Ising model on the strained honeycomb lattice, with J₁, J₂, W and h

The infinite strained honeycomb lattice has sites (0,0), (0,2), repeated with periods (1,3) and (−1,3), with metric R² = 4x² + y². Each site has a spin σ = ±1, and H = Σ J σᵢσⱼ + Σ W σᵢσⱼσₖ − Σ h σᵢ, counting each pair once, with couplings labelled by symmetry class. W acts on every image of the triangle (1,−1), (0,0), (2,0) (1 per site).

class | R² | example | pairs per site
1 | 4 | (0,0) to (0,2) | 1/2
2 | 5 | (1,−1) to (0,0) | 1

Bound the ground-state energy per site, E₀, for (J₁, J₂, W, h) = (5, 2, 2, 7), (−5, 4, 1, 1) and (−3, 2, 1, 3).

With spatial averages M = ⟨σ⟩, C = ⟨σᵢσⱼ⟩ and T = ⟨σᵢσⱼσₖ⟩, the energy per site is E = (1/2)J₁C₁ + J₂C₂ + WT − hM. An inequality that holds in every state of a small cluster can be averaged over all the cluster's symmetry images. That makes it a linear constraint on these moments in any configuration, periodic or not. Below, a, b, c, … are the values on a cluster's sites, in order, and brackets give the classes of their pairs. Each step adds a constraint that the last optimum violates, and minimizes E again. The steps were picked from a wider search, with the final certificate known.

For (5, 2, 2, 7), E = −7M + (5/2)C₁ + 2C₂ + 2T. Term by term, E ≥ −27/2 at the moments (M, C₁, C₂, T) = (1, −1, −1, −1).
On the pair a (0,0), b (0,2) [in class 1], L₁ = ⟨(1−a)(1−b)⟩ = 1 − 2M + C₁ ≥ 0. It was −2 at the last optimum; now linear programming gives E ≥ −17/2 at (1, 1, −1, −1).
On (1,−1), (0,0) [in class 2], L₂ = ⟨(1−a)(1−b)⟩ = 1 − 2M + C₂ ≥ 0. It was −2; now E ≥ −13/2 at (0, −1, −1, −1).
On the triangle a (1,−1), b (0,0), c (2,0), add these lines, whose means follow the arrows:
  b + c → 2M
  ab + ac → 2C₂
  2abc → 2T
Over 2³ states the least sum is −2, so L₃ = 1 + M + C₂ + T ≥ 0. It was −1; now E ≥ −35/6 at (1/3, −1/3, −1/3, −1).
The certificate is E + 35/6 = (5/2)L₁ + (4/3)L₂ + (2/3)L₃ + (4/3)(1 + T), in which no term is negative. From above, a search of periodic cells suggests σ = −1 only where 3x − y ≡ 0, 1 mod 9 (6-site cell). Per cell 2 of 3 and 4 of 6 pairs are antiparallel, which matches the optimum, so E₀ = −35/6.
Relative to the ordering energy (a uniformly random configuration’s energy minus this one’s), 35/6, the gap went 131%, 46%, 11%, 0, and dropping one constraint reopens it to 63% (L₁), 46% (L₂) or 11% (L₃). For general couplings the multipliers are J₁/2 on L₁, (J₂ + h − J₁)/3 on L₂, (J₁ + 2J₂ − h)/3 on L₃ and (3W + h − J₁ − 2J₂)/3 on (1 + T). Varying W alone, the proof holds for W ≥ 2/3. Below 2/3 the structure is beaten by σ = −1 only where y ≡ 2 mod 3 (2-site cell), with moments (0, −1, −1, 0).

For (−5, 4, 1, 1), E = −M − (5/2)C₁ + 4C₂ + T. With L₁ to L₃, E ≥ −13/2 at (0, 1, −1, 0).
The certificate is E + 13/2 = L₂ + L₃ + (5/2)(1 − C₁) + 2(1 + C₂). Take σ = −1 only where x ≡ 0 mod 2 (4-site cell). Per cell 0 of 2 and 4 of 4 pairs are antiparallel, which matches the optimum, so E₀ = −13/2.
Relative to the ordering energy, 13/2, dropping one constraint reopens the gap to 31% (L₂) or 15% (L₃). As M = −(1/2)L₂ + (1/2)(1 + C₂), any configuration within ε of E₀ has −(1/2)ε ≤ M ≤ (1/4)ε.

For (−3, 2, 1, 3), E = −3M − (3/2)C₁ + 2C₂ + T. With L₁ to L₃, E ≥ −25/6 at (1/3, 1, −1/3, −1).
The certificate is E + 25/6 = (5/3)L₂ + (1/3)L₃ + (3/2)(1 − C₁) + (2/3)(1 + T). Take σ = −1 only where x ≡ 0 mod 3 (6-site cell). Per cell 0 of 3 and 4 of 6 pairs are antiparallel, which matches the optimum, so E₀ = −25/6.
Relative to the ordering energy, 25/6, dropping one constraint reopens the gap to 80% (L₂) or 8.0% (L₃). The simpler choice of σ = −1 only where x ≡ 0 mod 2 (4-site cell) has moments (0, 1, −1, 0), so the certificate's nonzero term is 1 + T = 1, and it lies (2/3)·1 = 2/3 above the lower bound.

The searches whose results were kept took 0.3 s.